A lower bound on the ⁴S° energy of Ga²⁸⁺, starting from three moments of the distance between electrons

In Ga²⁸⁺, N = 3 electrons move around a fixed nucleus of charge Z = 31. In atomic units their nonrelativistic Hamiltonian is H = Σ h_i + Σ 1/r_ij, with h = −½∇² − Z/r and the second sum over the 3 pairs. We bound E, the lowest energy with total spin S = 3/2, orbital angular momentum L = 0 and odd parity, in the continuum and not just in a basis set. H conserves those and the z components of S and L, so we fix them all. States and levels of H always mean those of this sector. Working is shown rounded, but the final bounds have been verified in interval arithmetic from the exact integrals. Bounds on E are rounded outwards, and the windows between them come from the printed numbers. Some other working uses unrounded values, so its last digits may not match, and a number printed as zero may only be small.

Shells and pairs
The levels of h are −Z²/2n², which is −480.5 for the K shell (1s) and −120.125 for the L shell (2s and 2p). Call everything orthogonal to them external, or X. There h ≥ −Z²/18 = −53.39. With any K electron, the other two would need L = 0 and odd parity, which two electrons can't have. The lowest occupation of the shells is L³, with a one-electron energy of −(3/8)Z² = −360.375. Its only ⁴S° term comes from the configuration 2p³.

The mean of any function of r₁₂ in a pair state is a combination of the direct and exchange radial integrals F^k and G^k of its k-th Legendre component. For Z = 1 these are:
integral | r₁₂ | 1/r₁₂ | 1/r₁₂²
F⁰(2s,2p) | 2001/256 | 83/512 | 17/420
G¹(2s,2p) | −837/256 | 45/512 | 3/56
F⁰(2p,2p) | 1815/256 | 93/512 | 11/210
F²(2p,2p) | −165/256 | 45/512 | 2/21

They scale as 1/Z, Z and Z². Here are the pair states at Z = 31, with the mean number of pairs that the ⁴S° term has in each.
pair | number | integrals | ⟨r₁₂⟩ | ⟨1/r₁₂⟩ | ⟨1/r₁₂²⟩
2s2p ³P° | 0 | F⁰ − (1/3)G¹ | 0.2873 | 4.117 | 21.74
2p² ³P | 3 | F⁰ − (1/5)F² | 0.2329 | 5.086 | 32.03

The upper bound
Summed over the pairs, the repulsion is 3·5.086 = 15.26, so the hydrogenic state has the energy −345.12. With Z − q in place of Z in its orbitals, it has −(3/8)(Z² − q²) + 0.4922(Z − q). That is least at q = 0.656, and gives E ≤ −345.27.

A first lower bound
Bazley's inequality says that 1/r₁₂ ≥ Π(Π r₁₂ Π)⁻¹Π for any projector Π on pair states. Take Π to project on the LL pair states. The resulting Hamiltonian conserves the occupation of the shells. A pair within Π keeps a repulsion of 1/⟨r₁₂⟩. All other pairs keep nothing.

In L³ the repulsion kept is 3·4.294 = 12.88, which gives an energy of −347.49. Each other occupation that occurs in the sector has a floor under its energy.
occupation | one-electron energy ≥ | lowest term | repulsion kept | floor
L²X | −293.64 | 2s 2p ³P° | 3.48 | −290.16
LX² | −226.90 | – | 0 | −226.90
The only remaining occupation that symmetry doesn't rule out is X³, with a floor of −160.17.
Every floor is higher, so E ≥ −347.50.

Spending the spare energy
The other occupations have energy to spare, and we can trade it for more repulsion in the lowest one. Write V = 1/r₁₂, W = Π(Π r₁₂ Π)⁻¹Π and Q = 1 − Π. Bazley's inequality loses Δ = ΠVΠ − W. For any operator Y, expanding (1 − r₁₂Y)†V(1 − r₁₂Y) ≥ 0 gives V ≥ Y + Y† − Y†r₁₂Y. With Y = (1 − τ)W + τVΠ, that is V ≥ ΠVΠ − (1 − τ)²Δ + τ(QVΠ + ΠVQ). The last term takes the pair out of Π, and we remove it by completing a square with any κ > 0:
V ≥ ΠVΠ − (1 − τ)²Δ − τ²σ²/κ − κQ, where σ² = ΠV²Π − (ΠVΠ)².
The best τ is Δκ/(Δκ + σ²), which recovers τΔ. In return, a pair that is outside Π now attracts with strength κ. We use this only where the other electron is in the L shell, and keep Bazley's inequality elsewhere.

For example, 2p² ³P has Δ = 5.086 − 1/0.2329 = 0.792 and σ² = 32.03 − 5.086² = 6.17. For small κ a class of pairs recovers about κΔ²/σ². Q can be divided as well. Let a pair with both electrons external pay κ′ in place of κ. If σ′² is the share of σ² that comes from such states, then σ²/κ becomes (σ² − σ′²)/κ + σ′²/κ′. Finding σ′² takes further exact integrals, beyond the three moments. Summed over the pairs:
pairs | Δ | σ² | σ′² | Δ²/σ²
LL | 2.37 | 18.5 | 10.4 | 0.30

Each other occupation pays for every pair whose removal leaves the same shells as removing a pair from L³. Its spare energy, the height of its floor above −347.49, has to cover both that payment and the gain in the bound.
occupation | spare energy | payment
L²X | 57.33 | 2κ
LX² | 120.6 | κ′

We optimize the prices in several forms, to two digits, and note which occupation has the least left over.
form | κ | κ′ | least left over | gain
all equal | 27 | 27 | L²X | 1.84
all free | 27 | 110 | L²X | 2.04

The proof
LL pairs: σ²/κ is 8.10/27 + 10.4/110 = 0.395, so take τ = 0.86 ≈ 2.37/(2.37 + 0.395). The loss is 0.14²·2.37 + 0.86²·0.395 = 0.338.
So L³ keeps a repulsion of 15.26 − 0.34 = 14.92, for an energy of −345.46. After paying, the lowest other floors are −290.16 − 2·27 = −344.16 for L²X, −226.90 − 110 = −336.90 for LX² and −160.17 for X³.

Result
−345.46 ≤ E ≤ −345.27. The window of 0.19 is 1.2% of the hydrogenic state's repulsion, where Bazley's inequality alone left 2.23.